Combining N-representability conditions on a budget: two C–H σ bonds and one C–N σ bond of the molecule C=NCCC

The molecule C₄H₉N (SMILES C=NCCC, with its heavy atoms numbered from the left). Bond lengths in Å: N–C3 1.43; C3–H8 1.09; C3–H9 1.10. We keep 6 electrons in 6 localized RHF/6-31G orbitals, and freeze the other 34. Filled in the mean field: 1 = σ(N–C3), 2 = σ(C3–H9), 3 = σ(C3–H8). Empty: 4 = σ*(C3–H9), 5 = σ*(C3–H8), 6 = σ*(N–C3).

H = Σ h_pq E_pq + ½ Σ (pq|rs)(E_pq E_rs − δ_qr E_ps), where E_pq = a_p†a_q + b_p†b_q, and a and b annihilate up and down electrons. Our bounds are for this finite model, defined by these rounded integrals, with h_pq = h_qp, (pq|rs) = (qp|rs) = (rs|pq) and all others zero. Repulsion integrals under 15 were replaced by their mean field. All energies are in millihartree.
h11 = −3184, h22 = −2942, h33 = −2935, h44 = −2092, h55 = −2081, h66 = −2220, h12 = −135, h13 = −139, h14 = −55, h15 = −48, h16 = 261, h23 = −143, h24 = −364, h25 = −58, h26 = 70, h34 = −55, h35 = −361, h36 = 67, h45 = 35, h46 = −47, h56 = −34
(11|11) = 751, (11|22) = 396, (11|33) = 403, (11|44) = 410, (11|55) = 408, (11|66) = 677, (22|22) = 684, (22|33) = 406, (22|44) = 632, (22|55) = 414, (22|66) = 428, (33|33) = 683, (33|44) = 418, (33|55) = 633, (33|66) = 436, (44|44) = 631, (44|55) = 426, (44|66) = 445, (55|55) = 634, (55|66) = 443, (66|66) = 668
(13|13) = 15, (14|14) = 16, (15|15) = 15, (16|16) = 171, (23|23) = 18, (24|24) = 158, (25|25) = 21, (26|26) = 24, (34|34) = 21, (35|35) = 159, (36|36) = 23, (45|45) = 22, (46|46) = 26, (56|56) = 24
(11|12) = 19, (11|13) = 15, (11|16) = 59, (11|24) = 94, (11|26) = −35, (11|35) = 92, (11|36) = −34, (11|45) = −24, (22|12) = 16, (22|14) = 27, (22|16) = −89, (22|23) = 19, (22|34) = 28, (22|35) = 97, (22|56) = 23, (33|13) = 20, (33|15) = 24, (33|16) = −87, (33|23) = 20, (33|24) = 97, (33|25) = 29, (33|46) = 29, (33|56) = −17, (44|14) = 20, (44|16) = −92, (44|34) = 20, (44|35) = 104, (44|56) = 16, (55|15) = 17, (55|16) = −92, (55|24) = 103, (55|25) = 21, (55|46) = 24, (66|16) = 22, (66|24) = 109, (66|26) = −23, (66|35) = 107, (66|36) = −25, (66|45) = −20
(12|26) = −16, (13|36) = −16, (13|56) = −16, (14|46) = −17, (15|56) = −18, (16|24) = −38, (16|35) = −40, (23|25) = 17, (23|34) = 17, (23|45) = 16, (24|35) = 43, (25|34) = 15, (25|45) = 19, (26|46) = 20, (34|45) = 18, (36|56) = 20

What is the best lower bound on the energy E of the lowest singlet that we can find, if the conditions that we add to P, Q and G may cost 2000 in all? The variational 2-RDM (two-electron reduced density matrix) lower bound, or bootstrap, is a semidefinite program. Its unknowns are the one- and two-body moments (expectation values), and it minimizes ⟨H⟩ under conditions that the true state meets. The moments that it finds, the minimizer, need not be those of any state. They can be taken real, and averaged over spin rotations. We start with the sum rules ⟨N⟩ = 6, ⟨E_pq N⟩ = 6⟨E_pq⟩ and ⟨S²⟩ = 0, and with ⟨O†O⟩ ≥ 0 for every O that removes two electrons (the P condition), adds two (Q) or moves one (G).

For orbital 1, say, α1 = a1†a1, β1 = b1†b1, α1′ = 1 − α1, n1 = E11, m1 = 2 − n1, S1 is its spin, and z1, s1 and d1 project on zero, single and double occupation. A configuration lists the number of electrons in each orbital. The upper bound comes from a truncated configuration-interaction (CI) trial state, here multireference CISD (up to two electrons moved from 222000 or 220020), at −11300.714. Its main configurations, with their weights rounded down, are 222000 97.3%, 220020 0.82%, 202200 0.78%, 022002 0.64%, 211110 0.12%, 121011 0.09%. We build several such states with the help of full CI, which is affordable here, and pick one with a small error. Full CI also guides the search, by showing how much is left to gain. Numbers are computed in floating point unless they are called proved. Proved bounds are rounded outwards. Unproved energies and gains can be off by 1 in their last digit, as we round them so that they add up. Working uses the printed numbers, an expectation value given without working uses the unrounded moments, and a 0 may be a small number rounded.

P, Q and G give −11303.775, which leaves a gap of 3.061. We show a few of the moments, rounded, in units of 10⁻⁴. We mostly pick ones that differ a lot from the trial state's, or that a test below depends on.
moment | meaning | trial state | minimizer
d4 | σ*(C3–H9) doubly occupied | 81 | 94
z2 | σ(C3–H9) empty | 81 | 95
m1n4 | holes in σ(N–C3) times electrons in σ*(C3–H9) | 10 | 66
m1n6 | holes in σ(N–C3) times electrons in σ*(N–C3) | 281 | 320
n4n6 | electrons in σ*(C3–H9) times electrons in σ*(N–C3) | 7 | 66
S3·S4 | spin correlation of σ(C3–H8) and σ*(C3–H9) | 3 | 7
E42² | a pair from σ(C3–H9) to σ*(C3–H9) | −1762 | −1877
Against the trial state, the minimizer changes the terms of H that move no electrons by +4.40. Among the others, it saves most on moving a pair from σ(C3–H9) to σ*(C3–H9) (−1.82), then a pair from σ(C3–H8) to σ*(C3–H8) (−1.29), then a pair from σ(N–C3) to σ*(N–C3) (−0.92).
With K = n4 + n5 + n6 electrons excited, ⟨K(K − 1)⟩/⟨K⟩ would be 1 for double excitations alone. It is 1.02 in the trial state and 1.56 in the minimizer, whose excitations come in larger bunches.

Erdahl's T1 condition is ⟨O†O + OO†⟩ ≥ 0 for any sum O of products of three annihilators. The three-body terms cancel. T2 is like T1, but for products of a creator followed by two annihilators. The negative eigenvalues of the whole T1 matrix, over spin orbitals, add up to −502 in those units, with most weight on products of the orbitals 235 (7%), 245 (7%), 234 (6%) and 345 (6%). Those of T2 add up to −2530, led by 6†24 (4%), 4†16 (3%), 2†16 (3%) and 1†24 (3%).

To find the numbered tests, we scan thousands of simple inequalities at the minimizer, and pick a few that it breaks, favouring short ones with a large estimated gain.

(1) The spin of σ(C3–H8) can couple to σ*(C3–H9) only while that holds one electron, and S3·S4 is −¾ in a singlet and ¼ in a triplet. So S3·S4 ≤ ¼ s4.
⟨¼ s4 − S3·S4⟩ = ¼(13) − 7 = −3.75, which is impossible. The trial state gives 2.1. Mixing in 3.75/5.85 ≈ 64% of the trial state would repair it, so alone it can close at most that much of the gap.

(2) The spin of σ*(C3–H9) can't pair fully with σ(C3–H9) and σ*(C3–H8) at once. They have spin j ≤ 1, and its product with a spin ½ is at least −(j + 1)/2. So S4·(S2 + S5) ≥ −s4.
⟨s4 + S2·S4 + S4·S5⟩ = 13 + (−8) + (−9) = −4, which is impossible. The trial state gives 2.2. So alone it can close at most 4/6.2 ≈ 65% of the gap.

(3) This tests the amplitude for moving a pair from σ(N–C3) to σ(C3–H9) with the T1 operators u = a1b1a6, v = a2b2a6 and w = a3b3a6, writing (u,v) for ⟨u†v + vu†⟩.
(u,u) = ⟨α1β1α6 + α1′β1′α6′⟩ = ⟨α6 + α1′β1′ − α1′α6 − β1′α6⟩ = 84 + 76 − 83 − 77 = 0
(v,v) = ⟨α2β2α6 + α2′β2′α6′⟩ = ⟨α6 + α2′β2′ − α2′α6 − β2′α6⟩ = 84 + 95 − 17 − 16 = 146
(w,w) = ⟨α3β3α6 + α3′β3′α6′⟩ = ⟨α6 + α3′β3′ − α3′α6 − β3′α6⟩ = 84 + 97 − 13 − 16 = 152
(u,v) = ⟨a2†b2†b1a1⟩ = 38
(u,w) = ⟨a3†b3†b1a1⟩ = 36
(v,w) = ⟨a3†b3†b2a2⟩ = 20
For O = 7u − v − w, (O,O) = 49(0) + 146 + 152 − 14(38) − 14(36) + 2(20) = −698, which is impossible. The trial state gives 99.

(4) The spin of σ*(C3–H8) can couple to σ(C3–H9) only while that holds one electron. So S2·S5 ≤ ¼ s2.
⟨¼ s2 − S2·S5⟩ = ¼(12) − 7 = −4, which is impossible. The trial state gives 2.7.

Three sets in braces give the orbitals for each of O's three factors. Doublet or quartet limits O to that spin. We can ask that a few orbitals have a positive reduced density matrix, with only the electron numbers and spins that the other orbitals can complete. Its higher moments are new unknowns, shared with any other condition on those orbitals.
A condition's cost is its number of Lagrange multipliers: one for an equation or inequality, and r(r + 1)/2 for each spin block with r rows, which makes 2034 for P, Q and G. Its least eigenvalue is that of its matrix at the current minimizer, in the moments' units, with a row for each distinct product of operators. Its gain is the rise in the bound when we add it and solve again. A density matrix has a row for each allowed state. Higher moments are chosen to make the least eigenvalue as large as possible, even where kept conditions share them.
These are the candidates, each tried on its own. Some come from the tests. The others are of types drawn at random, with any orbitals picked from many choices for a large estimated gain, at this minimizer or at the one with another candidate added.
condition | cost | least eigenvalue | gain
(a) (2) alone | 1 | – | 0.013
(b) (1) alone | 1 | – | 0.019
(c) density matrices of {1,3,6}, {1,5,6}, {2,4,6} and {3,5,6} | 420 | −0.95 | 0.704
(d) T1 on {1,6}{1,2,3}{2,3,4,6} | 480 | −21 | 0.813
(e) T2 on {1,2,6}†{2,6}{1,3,6} | 681 | −8.6 | 0.137
(f) density matrix of {2,3,4,5} | 860 | −0.54 | 1.238
(g) density matrix of {1,3,4,5} | 860 | −0.39 | 0.535
(h) quartet T2 on {2,3,4,5,6}†{1,3,4,5}{2,3,4,5} | 1275 | −13 | 1.389

Do the gains add? We try some pairs.
conditions | cost | sum of their gains | gain together
(a) and (b) | 2 | 0.032 | 0.019
(a) and (c) | 421 | 0.717 | 0.721
(a) and (f) | 861 | 1.251 | 1.238
(a) and (g) | 861 | 0.548 | 0.535
(a) and (h) | 1276 | 1.402 | 1.389
(b) and (f) | 861 | 1.257 | 1.238
(c) and (d) | 900 | 1.517 | 0.914
(c) and (f) | 1280 | 1.942 | 1.743
(c) and (h) | 1695 | 2.093 | 1.896
(d) and (e) | 1161 | 0.950 | 0.816
(d) and (h) | 1755 | 2.202 | 2.030
(e) and (h) | 1956 | 1.526 | 1.596
Of these pairs, (c) and (d) overlap most, by 0.603. (e) and (h) help each other most, by 0.070.

These are all the combinations that fit the budget and leave no room for another candidate.
conditions | cost | sum of their gains | gain together
(a), (b), (c), (d) and (e) | 1583 | 1.686 | 0.953
(a), (b), (c), (d) and (f) | 1762 | 2.787 | 2.088
(a), (b), (c), (d) and (g) | 1762 | 2.084 | 1.289
(a), (b), (c), (e) and (f) | 1963 | 2.111 | 1.863
(a), (b), (c), (e) and (g) | 1963 | 1.408 | 1.116
(a), (b), (c) and (h) | 1697 | 2.125 | 1.896
(a), (b), (d) and (h) | 1757 | 2.234 | 2.030
(a), (b), (e) and (h) | 1958 | 1.558 | 1.596
(a), (b), (f) and (g) | 1722 | 1.805 | 1.508
We keep (a), (b), (c), (d) and (f). Adding up the separate gains would have made the same choice.

The gap is now 0.973. What is still wrong with the minimizer? The unit is now 10⁻⁵.
moment | meaning | trial state | minimizer
m1n4 | holes in σ(N–C3) times electrons in σ*(C3–H9) | 97 | 350
m1n5 | holes in σ(N–C3) times electrons in σ*(C3–H8) | 144 | 308
n4n6 | electrons in σ*(C3–H9) times electrons in σ*(N–C3) | 73 | 320
E42² | a pair from σ(C3–H9) to σ*(C3–H9) | −17622 | −18084
E31E65 | electrons from σ(N–C3) to σ(C3–H8) and from σ*(C3–H8) to σ*(N–C3) | 698 | 1034
Against the trial state, the minimizer changes the terms of H that move no electrons by +2.52. Among the others, it saves most on moving a pair from σ(C3–H9) to σ*(C3–H9) (−0.73), then a pair from σ(N–C3) to σ*(N–C3) (−0.67), then two electrons from σ(C3–H9) and σ(C3–H8) to σ*(C3–H9) and σ*(C3–H8) (−0.33).

The negative eigenvalues of T1 add up to −1184, led by 135 (10%), 136 (10%), 156 (8%) and 356 (7%). Those of T2 add up to −4438, led by 1†35 (4%), 3†16 (4%), 5†16 (4%) and 2†16 (4%).

(5) This tests the amplitude for moving two electrons from σ(N–C3) and σ*(C3–H8) to σ(C3–H8) and σ*(N–C3) with the T1 operators u = a1b5a6, v = a1a5b6 and w = a3a6b6.
(u,u) = ⟨α1β5α6 + α1′β5′α6′⟩ = ⟨α1′ − α1′β5 − α1′α6 + β5α6⟩ = 799 − 81 − 783 + 74 = 9
(v,v) = ⟨α1α5β6 + α1′α5′β6′⟩ = ⟨α1′ − α1′α5 − α1′β6 + α5β6⟩ = 799 − 73 − 698 + 74 = 102
(w,w) = ⟨α3α6β6 + α3′α6′β6′⟩ = ⟨α3′ − α3′α6 − α3′β6 + α6β6⟩ = 1010 − 81 − 88 + 724 = 1565
(u,v) = ⟨−a5†b6†b5a6⟩ = −13
(u,w) = ⟨−a3†b6†b5a1⟩ = −132
(v,w) = ⟨a3†a6†a5a1⟩ = 385
For O = 4u − 3v + w, (O,O) = 16(9) + 9(102) + 1565 − 24(−13) + 8(−132) − 6(385) = −427, which is impossible. The trial state gives 547.

T2′ extends T2 by letting each of its two squares add its own single annihilators, on any of the same orbitals, to O.
Leaving out each addition in turn would lose 0.000, 0.000, 0.080, 0.345 and 1.138. So (2), for one, could now be dropped. For comparison, P, Q and G would leave 0.727 with all of T1 at a cost of 2695, or 0.409 with all of T2′ at a cost of 30201.

For the conditions that we kept, the Lagrange multipliers write H as a constant plus terms with nonnegative expectation values (a sum-of-squares certificate, too long to print). Rounding them and the trial state, checking in exact arithmetic and rounding the result outwards proves −11301.687 ≤ E ≤ −11300.713.
Evaluating the certificate in the trial state shows where the remaining gap is, rounded so as to add up: 0.058 in P, 0.091 in Q, 0.549 in G, 0.094 in the density matrices of {1,3,6}, {1,5,6}, {2,4,6} and {3,5,6}, 0.130 in T1 on {1,6}{1,2,3}{2,3,4,6} and 0.051 in the density matrix of {2,3,4,5}. The other conditions have under 0.001 each. Full CI gives −11301.094, so 0.380 of the gap is the trial state's own error.